Certified bond orders and spin densities of the cation of thiazole in the Hubbard model

The neutral parent is C₃H₃NS, with the SMILES c1cscn1. Its five heavy atoms, numbered in that order, have one π orbital each, and the five bonds are 1–2–3–4–5 and 1–5. The Hamiltonian is H = −t Σ hᵢⱼ + Σ εᵢnᵢ + U Σ nᵢ↑nᵢ↓, where hᵢⱼ = Σσ (c†ᵢσ cⱼσ + h.c.) hops along a bond. Here t = 1 and U = 2, so energies are in units of t. The site energy εᵢ is −2 on sulfur 3, −0.5 on nitrogen 5, and 0 elsewhere.

Consider the lowest state of this finite lattice model with five π electrons and total spin S = Sᶻ = 1/2, or the equal mixture if there are several. We bound its expectation values of 12 local operators X, such as h₁₅, Sᶻ₂, n₂↑n₂↓ and S₁·S₅. A bond's order is ⟨hᵢⱼ⟩/2.

Bounds are rounded outwards (lower ones down, upper ones up). Ratios and percentages come from the printed numbers.

The Hückel levels are −2.883, −1.478, −0.674, 1.066 and 1.470, so five free electrons leave an open shell, with one in the orbital at −0.674. Atom by atom, the frontier orbital is (0.48, 0.62, −0.07, −0.54, −0.30) at −0.674. A numerical eigenvector of spin 1/2 over 100 determinants shows that the lowest doublet has ⟨H⟩ ≤ −6.9702, against −6.7560 for the best determinant found, a correlation energy of 0.2142. So that doublet's ⟨X⟩ lies between the least and greatest values over all moments that obey its ceiling on ⟨H⟩, make ⟨A†B⟩ a positive semidefinite matrix, and have ⟨A†Z⟩ = 0 for Z = Σnᵢ − 5 and the total Sᶻ − 1/2 and S⁺. A and B run over 1, cᵢσ, nᵢ, nᵢ↑nᵢ↓, cᵢ↑cᵢ↓ and the spins Sᵢ and the families below, together with adjoints, spin-rotated images and i ↔ j.

level | added | moments | ⟨H⟩ ≥ | room under the ceiling | room/correlation energy | seconds for all X
1 | nᵢ↓cᵢ↑ on the 5 atoms | 205 | −7.1675 | 0.1973 | 92% | 1.6
2 | Sᶻᵢcⱼ↑ + S⁻ᵢcⱼ↓ on the 5 bonds; Sᶻᵢcₖ↑ + S⁻ᵢcₖ↓ on the 5 pairs i, k two bonds apart | 715 | −6.9967 | 0.0265 | 12% | 14
3 | nᵢcⱼ↑ on the 5 bonds; c†c and cc on all 10 pairs (the D, Q and G conditions); c†ⱼ↓cᵢ↑cᵢ↓ on the 5 bonds | 1595 | −6.9732 | 0.0030 | 1.4% | 110
4 | stationarity conditions, ⟨[H, A†B]⟩ = 0, true of any eigenstate, for A and B of the form cᵢ↑ or nᵢ↓cᵢ↑ | 1595 | −6.9730 | 0.0028 | 1.3% | 100

Each end of each interval on ⟨X⟩ has its own verified certificate.

X | free electrons | level 1 | level 2 | level 3 | level 4 | trial state
h₁₂ | 0.987 | [0.41, 1.51] | [0.65, 1.09] | [0.7709, 0.9123] | [0.8249, 0.8574] | 0.8397
h₁₅ | 1.367 | [0.56, 1.70] | [1.20, 1.57] | [1.3717, 1.4847] | [1.4156, 1.4411] | 1.4347
h₂₃ | 0.961 | [0.44, 1.60] | [0.86, 1.36] | [1.0459, 1.2120] | [1.1148, 1.1446] | 1.1308
h₃₄ | 0.914 | [0.43, 1.58] | [0.77, 1.27] | [0.9424, 1.1109] | [1.0134, 1.0427] | 1.0284
h₄₅ | 1.177 | [0.43, 1.61] | [0.77, 1.28] | [0.937, 1.112] | [1.004, 1.045] | 1.024
h₁₅ − h₁₂ | 0.380 | [−0.73, 1.13] | [0.23, 0.83] | [0.4968, 0.6816] | [0.5668, 0.6073] | 0.5950
Sᶻ₂ | 0.193 | [−0.09, 0.37] | [0.143, 0.287] | [0.1970, 0.2444] | [0.2165, 0.2241] | 0.2215
Sᶻ₃ | 0.002 | [−0.18, 0.22] | [−0.061, 0.022] | [−0.0427, −0.0211] | [−0.0348, −0.0285] | −0.0332
n₂↑n₂↓ | 0.064 | [0.00, 0.22] | [0.028, 0.105] | [0.0489, 0.0746] | [0.0601, 0.0633] | 0.0615
n₃↑n₃↓ | 0.716 | [0.22, 0.75] | [0.440, 0.626] | [0.5069, 0.5688] | [0.5335, 0.5428] | 0.5402
S₁·S₂ | −0.057 | [−0.58, 0.58] | [−0.166, 0.009] | [−0.0879, −0.0317] | [−0.0686, −0.0487] | −0.0574
S₁·S₅ | −0.168 | [−0.61, 0.61] | [−0.380, −0.217] | [−0.3294, −0.2776] | [−0.3087, −0.2974] | −0.3039

Level 2 proves that bond 1–5 has a higher order than 1–2 and that the interaction lowers ⟨S₁·S₅⟩. Level 3 proves that the spin density on atom 3 is negative. Subtracting level 4's intervals of h₁₅ and h₁₂ would give [0.5582, 0.6162], 1.43 times as wide as bounding the difference itself. Stationarity narrows the intervals by 65% for S₁·S₂ up to 88% for n₂↑n₂↓.

A worse trial state raises the ceiling. At level 3 the interval for h₁₂ then grows like this:

ceiling raised by | room | interval | width/√room
0 | 0.0030 | [0.7709, 0.9123] | 2.6
0.003 | 0.0060 | [0.7427, 0.9431] | 2.6
0.009 | 0.0120 | [0.7035, 0.9874] | 2.6
0.04 | 0.0430 | [0.5881, 1.1283] | 2.6

From the first row to the third, the width goes as the room to the power 0.50, near the ½ expected if the least energy at fixed ⟨X⟩ is quadratic in ⟨X⟩.